Density-matrix conditions for squaric acid in the Pariser–Parr–Pople model

The molecule is C₄H₂O₄, with the SMILES O=C1C(O)=C(O)C1=O. Its eight heavy atoms, numbered in that order, have one π orbital each, and the eight bonds are 1–2–3–4, 5–6, 7–8, 2–7, 3–5 and 5–7. The Hamiltonian is H = −t Σ hᵢⱼ + Σ εᵢnᵢ + U Σ nᵢ↑nᵢ↓ + Σ Vᵢⱼ(nᵢ − zᵢ)(nⱼ − zⱼ), where hᵢⱼ = Σσ (c†ᵢσ cⱼσ + h.c.) hops along a bond. Here t = 2.4 eV and U = 8 eV. The site energy εᵢ is −4 eV on oxygens 1 and 8, −10 eV on oxygens 4 and 6, and 0 elsewhere. The core charge zᵢ is 2 on atoms 4 and 6, and 1 elsewhere. The geometry is idealized as flat, with bonds of 1.4 Å, regular rings and radial bonds from the rings. The last sum has each pair of atoms once. At r Å apart, Vᵢⱼ is the screened form U/(2√(1 + 0.6117r²)) rounded to 0.01 eV, which at the shortest distances gives 2.70 eV at 1.40 Å, 2.17 eV at 1.98 Å and 1.77 eV at 2.59 Å.

We bound E₀, the lowest energy of this finite lattice model with 10 π electrons and any spin, by minimizing ⟨H⟩ under conditions that every two-electron density matrix obeys. The dual solutions are verified in interval arithmetic.

Bounds are rounded outwards (lower ones down, upper ones up). Gaps, gains and their percentages come from the printed numbers.

The Hückel levels are −10.759, −10.465, −6.161, −4.874, −2.758, 0.838, 0.877 and 5.301 eV, so 10 free electrons close a shell below a gap of 3.596 eV. The best determinant found gives E₀ ≤ −44.700 eV and a Lanczos vector of spin 0 over 3136 determinants gives E₀ ≤ −45.742 eV, a correlation energy of 1.042 eV.

Averaged over spin rotations and the symmetry (1↔8, 2↔7, 3↔5, 4↔6), the one- and two-electron density matrices have 580 distinct entries, which fix ⟨H⟩ and are tied by ⟨Σnᵢ⟩ = 10 and ⟨c†c(Σnᵢ − 10)⟩ = 0. Condition D asks for ⟨A†A⟩ ≥ 0 for every combination A of products cc, which gives blocks of 36 singlet and 28 triplet pairs. Alone, it lets all 45 electron pairs take the ground state of two electrons with the one-body terms divided by 9, after the products of charges are expanded. That energy is at least −3.9172 eV for a singlet and −3.9116 eV for a triplet, so E₀ ≥ 78 + 45×(−3.9172) = −98.2740 eV. This puts 6.02 electrons in one orbital.

Q does the same for c†c†, and G for c†c less a constant, with 64 charge and 64 spin operators. T1 and T2 ask for ⟨A†A + AA†⟩ ≥ 0 with A made of ccc or of c†cc, in which three-electron terms cancel; T2 has 512 spin-½ and 224 spin-3/2 operators. Symmetry splits the blocks further.

conditions | largest block | seconds | E₀ ≥ | gap/correlation energy
DQ | 20 | 0.5 | −46.804 | 102%
DG | 32 | 1.5 | −46.131 | 37%
DQG | 32 | 1.6 | −45.890 | 14%
DQG + T1 | 84 | 5.4 | −45.785 | 4.1%
DQG + T2 terms within a bond | 32 | 1.8 | −45.890 | 14%
DQG + T2 terms on any two atoms | 88 | 2.9 | −45.837 | 9.1%
DQG + T1 + T2 | 256 | 44 | −45.757 | 1.4%

The optima found violate the missing conditions by these lowest eigenvalues, for A with a unit vector of coefficients over distinct products of spin orbitals.

optimum | Q (singlet, triplet) | G (charge, spin) | T1 (spin ½, 3/2) | T2 (spin ½, 3/2)
D | −3.9, −3.9 | −19, −24 | −4.0, −4.0 | −24, −24
DQ | imposed | −0.19, −0.16 | −0.076, −0.037 | −0.24, −0.17
DG | −0.054, −0.0076 | imposed | −0.053, −0.013 | −0.069, −0.034
DQG | imposed | imposed | −0.013, −0.0044 | −0.019, −0.011
DQG + T1 | imposed | imposed | imposed | −0.0042, −0.0018

A most violated T2 operator at the DQG optimum has 2%, 34% and 64% of its weight on one, two and three atoms. Of the 0.133 eV that T1 and T2 gain together, T1 alone brings 79% and T2 within bonds 0%. Taking one block out of DQG lowers its unrounded bound (in eV) by 0.231 for G's charge block, 0.213 for G's spin block, 0.196 for Q's singlets, 0.070 for D's singlets, 0.009 for Q's triplets and 0.001 for D's triplets. Some of the uncertified optimal moments compare with the symmetry-averaged trial state's as follows.

moment | DQ | DQG | all five | trial state
⟨n₁⟩ | 1.336 | 1.379 | 1.384 | 1.385
⟨n₂⟩ | 0.846 | 0.810 | 0.802 | 0.801
⟨n₃⟩ | 0.935 | 0.922 | 0.923 | 0.923
⟨n₄⟩ | 1.883 | 1.889 | 1.890 | 1.891
⟨n₁↑n₁↓⟩ | 0.353 | 0.408 | 0.416 | 0.417
⟨n₂↑n₂↓⟩ | 0.071 | 0.099 | 0.106 | 0.107
⟨n₃↑n₃↓⟩ | 0.105 | 0.135 | 0.143 | 0.144
⟨n₄↑n₄↓⟩ | 0.884 | 0.890 | 0.891 | 0.893
⟨h₁₂⟩ | 1.500 | 1.476 | 1.496 | 1.501
⟨h₂₃⟩ | 0.783 | 0.792 | 0.786 | 0.783
⟨h₂₇⟩ | 0.627 | 0.630 | 0.617 | 0.613
⟨h₃₄⟩ | 0.670 | 0.668 | 0.666 | 0.665
⟨h₃₅⟩ | 1.240 | 1.219 | 1.245 | 1.251
⟨S₁·S₂⟩ | −0.454 | −0.321 | −0.318 | −0.318
⟨S₂·S₃⟩ | −0.146 | −0.091 | −0.084 | −0.083
⟨S₂·S₇⟩ | −0.108 | −0.057 | −0.050 | −0.048
⟨S₃·S₄⟩ | −0.056 | −0.041 | −0.041 | −0.041
natural occupation 4 | 1.934 | 1.931 | 1.940 | 1.942
natural occupation 5 | 1.925 | 1.883 | 1.896 | 1.900
natural occupation 6 | 0.075 | 0.113 | 0.103 | 0.099
natural occupation 7 | 0.075 | 0.086 | 0.075 | 0.071

As the electron number N varies, the first three rungs give these lower bounds.

N | best determinant | trial spin | E₀ ≤ | DQ | DG | DQG | last gap/correlation energy
8 | −44.017 | 0 | −45.151 | −46.284 | −45.538 | −45.340 | 17%
9 | −45.731 | 1/2 | −46.704 | −47.931 | −47.346 | −46.955 | 26%
10 | −44.700 | 0 | −45.742 | −46.804 | −46.131 | −45.890 | 14%
11 | −39.361 | 1/2 | −40.050 | −41.057 | −41.031 | −40.365 | 46%
12 | −31.896 | 0 | −32.319 | −32.753 | −32.800 | −32.428 | 26%